A ring of 13 squares around 2/5 of a flux quantum

A B C D
E ○ ○ F
G H ○ I
J K L M

A flux f = 2/5 threads the hole ○, and the lettered unit squares are field-free, with Neumann walls. Bound the lowest eigenvalue λ₁ of the continuum magnetic Laplacian.

Bounds, including those on the difference between two levels, are rounded outwards (lower ones down, upper ones up). Gaps and that difference come from the printed bounds.

For an upper bound, let ψ have constant modulus, and let its phase change only across the strips from the hole to the outside: B, C, E, F, I and L of length 1; GH and HK of length 2. They cross at right angles in H, and add like resistors, to Σ1/length = 7, so λ₁ ≤ (4π/5)²/(13×7) ≤ 0.0695.

From below, split ψ into its means on the squares and a remainder, which costs at least π². That gives 1/λ₁ ≤ 1/a + 1/π², where a is the lowest level of the squares' graph Laplacian, with the phase 4π/5 on KL. Less 0.0428, that matrix has these Gaussian pivots:

square | neighbours | diagonal | pivot
A | B E | 1.9572 | 1.957
B | A C | 1.9572 | 1.446
C | B D | 1.9572 | 1.266
D | C F | 1.9572 | 1.167
E | A G | 1.9572 | 1.100
F | D I | 1.9572 | 1.048
G | E H J | 2.9572 | 2.003
H | G K | 1.9572 | 1.458
I | F M | 1.9572 | 0.975
J | G K | 1.9572 | 1.267
K | H J L | 2.9572 | 0.823
L | K M | 1.9572 | 0.742
M | I L | 1.9572 | 0.0013

All 13 are positive, so a > 0.0428 and λ₁ ≥ 0.0426. On Crouzeix–Raviart triangles of diameter h:

h | edges | Liu's bound | linear Ritz | gap/Ritz | time
1 | 90 | 0.0471 | 0.0572 | 18% | 20 ms
1/2 | 336 | 0.0495 | 0.0535 | 7.5% | 30 ms
1/4 | 1296 | 0.0505 | 0.0522 | 3.3% | 70 ms
1/8 | 5088 | 0.05099 | 0.05162 | 1.2% | 0.3 s

Given Liu's bound on a higher level, Lehmann–Goerisch with quartic elements encloses two.

f | graph bound | given | λ₁ | λ₂ | strips' bound
1/10 | 0.00274 | λ₃ ≥ 0.411 | 0.003308 to 0.003309 | 0.2579 to 0.2580 | π²/2275 ≤ 0.00434
1/5 | 0.0108 | λ₃ ≥ 0.473 | 0.01318 to 0.01319 | 0.2100 to 0.2101 | 4π²/2275 ≤ 0.0174
3/10 | 0.0244 | λ₃ ≥ 0.542 | 0.02944 to 0.02946 | 0.1638 to 0.1639 | 9π²/2275 ≤ 0.0391
2/5 | 0.0426 | λ₃ ≥ 0.61 | 0.05129 to 0.05130 | 0.1234 to 0.1235 | 16π²/2275 ≤ 0.0695
9/20 | 0.0525 | λ₃ ≥ 0.637 | 0.06290 to 0.06292 | 0.1072 to 0.1073 | 81π²/9100 ≤ 0.0879
1/2 | 0.0582 | λ₃ ≥ 0.649 | 0.06948 to 0.06949 | 0.09908 to 0.09909 | π²/91 ≤ 0.109

At f = 1/2 they avoid crossing by 0.0295 to 0.0297, and the lower quartic state has these probabilities, in percent and uncertified:

 7.2  3.8  0.8 <0.1
10.4    ○    ○  0.8
13.5 13.9    ○  3.8
14.7 13.5 10.4  7.2